Gap of an XYZ ferromagnet at its factorizing field on the martini lattice

Spins ½ sit on the martini lattice, a honeycomb with every second site replaced by a triangle (each triangle site has 2 triangle bonds and 1 linking bond; each lone site has 3 linking bonds). H sums a term h over the bonds: P + 3Q on triangle bonds and 2P + 6Q on linking bonds, where P projects on |↑↑⟩ − 2|↓↓⟩ and Q on the singlet. Bound the least nonzero level Δ in the limit of large tori.

All bounds are rounded outwards (lower ones down, upper ones up). The percentage width comes from the printed bounds.

In Pauli matrices, h = 1 − (19/20)XX′ − (11/20)YY′ − (1/2)ZZ′ − (3/20)(Z + Z′) on triangle bonds and h = 2 − (19/10)XX′ − (11/10)YY′ − ZZ′ − (3/10)(Z + Z′) on linking bonds. The two uniform products of |↑⟩ ± (√2/2)|↓⟩ have zero energy, and overlap by 1/3 per site.

Upper bounds. Call one ground state's spin 0 and the orthogonal spin 1. Then h on triangle bonds gives 01 the energy 19/10 and 11 the energy 1/5, with amplitude −11/10 for 01 ↔ 10 and −√2/5 for 01 ↔ 11; h on linking bonds gives 01 the energy 19/5 and 11 the energy 2/5, with amplitude −11/5 for 01 ↔ 10 and −2√2/5 for 01 ↔ 11. Waves of a few flips become orthogonal to both ground states on large tori. One flip spread evenly over all sites costs 3/2 × 4/5 + 3/2 × 8/5 = 18/5. The normalized uniform waves of one flip on triangle sites, one flip on lone sites, two on triangle bonds and two on linking bonds have the matrix [[27/5,−11√3/5,−2√2/5,−2√2/5], [−11√3/5,57/5,0,−2√6/5], [−2√2/5,0,47/5,0], [−2√2/5,−2√6/5,0,59/5]], whose lowest level gives Δ ≤ 3.41. The best one-flip Bloch wave found gives Δ ≤ 3.56. Bloch waves of all configurations within 1, 2, 3 moves of one flip (10, 29, 97 per cell, 0.03 s) give 3.41, 3.36, 3.34, and 95.1% of the best one's weight is on single flips. Allowing up to 5 moves gains nothing in the first 3 digits.

Lower bounds come from H² ≥ γH. In H², products of disjoint bonds are ≥ 0, and adjacent ones obey {h,h′} ≥ −c(h + h′), with c set by the worse parity sector of three spins:
linking then linking, on ↓↑↑, ↑↓↑, ↑↑↓, ↓↓↓: h + h′ = [[17,−15,0,−4], [−15,30,−15,0], [0,−15,17,−4], [−4,0,−4,16]]/5, {h,h′} = [[60,−255,241,−92], [−255,450,−255,120], [241,−255,60,−92], [−92,120,−92,128]]/25, c = 181/85
linking then triangle, on ↓↑↑, ↑↓↑, ↑↑↓, ↓↓↓: h + h′ = [[32,−30,0,−4], [−30,45,−15,0], [0,−15,19,−8], [−4,0,−8,24]]/10, {h,h′} = [[60,−255,241,−92], [−255,450,−255,120], [241,−255,60,−92], [−92,120,−92,128]]/50, c = 1.514 ≤ 1.514
triangle then triangle, on ↓↑↑, ↑↓↑, ↑↑↓, ↓↓↓: h + h′ = [[17,−15,0,−4], [−15,30,−15,0], [0,−15,17,−4], [−4,0,−4,16]]/10, {h,h′} = [[60,−255,241,−92], [−255,450,−255,120], [241,−255,60,−92], [−92,120,−92,128]]/100, c = 181/170
Also h ≤ h² ≤ 3h on triangle bonds and 2h ≤ h² ≤ 6h on linking bonds. So the weakest bonds, the linking ones, are left with γ = 2 − 2 × 1.514 − 2 × 181/85 ≈ −5.3, which proves nothing.

Knabe's argument squares the star of bonds at each site, which counts each adjacent pair once and each h² twice. The star of 3 at triangle sites has gap ≥ 1.089 and the star of 3 at lone sites has gap ≥ 1.79 (a root of 25x³ − 500x² + 2464x − 2952). Then the weakest bonds, the linking ones, are left with γ = 1.089 + 1.79 − 6 ≈ −3.1, which proves nothing.
The triangles of bonds have gap 7/5. Square each instead, correct the count of h², and pay c for the adjacent pairs left over. Then the weakest bonds, the linking ones, are left with γ = 2 − 2 × 1.514 − 2 × 181/85 ≈ −5.3, which proves nothing.

A semidefinite program instead splits H² − γH, sharing out its nearby products and each P and Q among clusters so that every cluster's operator is ≥ 0:
clusters added | shapes so far | unknown weights | Δ ≥ | seconds
three connected sites | 3 | 8 | fails (≈ −0.55) | 0.02
a site with its neighbours and all their mutual bonds | 5 | 21 | 1.16 | 0.07
all connected sets of 4 | 7 | 36 | 1.22 | 0.09
all connected sets of 5 | 12 | 95 | 1.52 | 0.2
Without the products of disjoint bonds, the last row would give 1.06.

So 1.52 ≤ Δ ≤ 3.34, a width of 54% of the upper bound.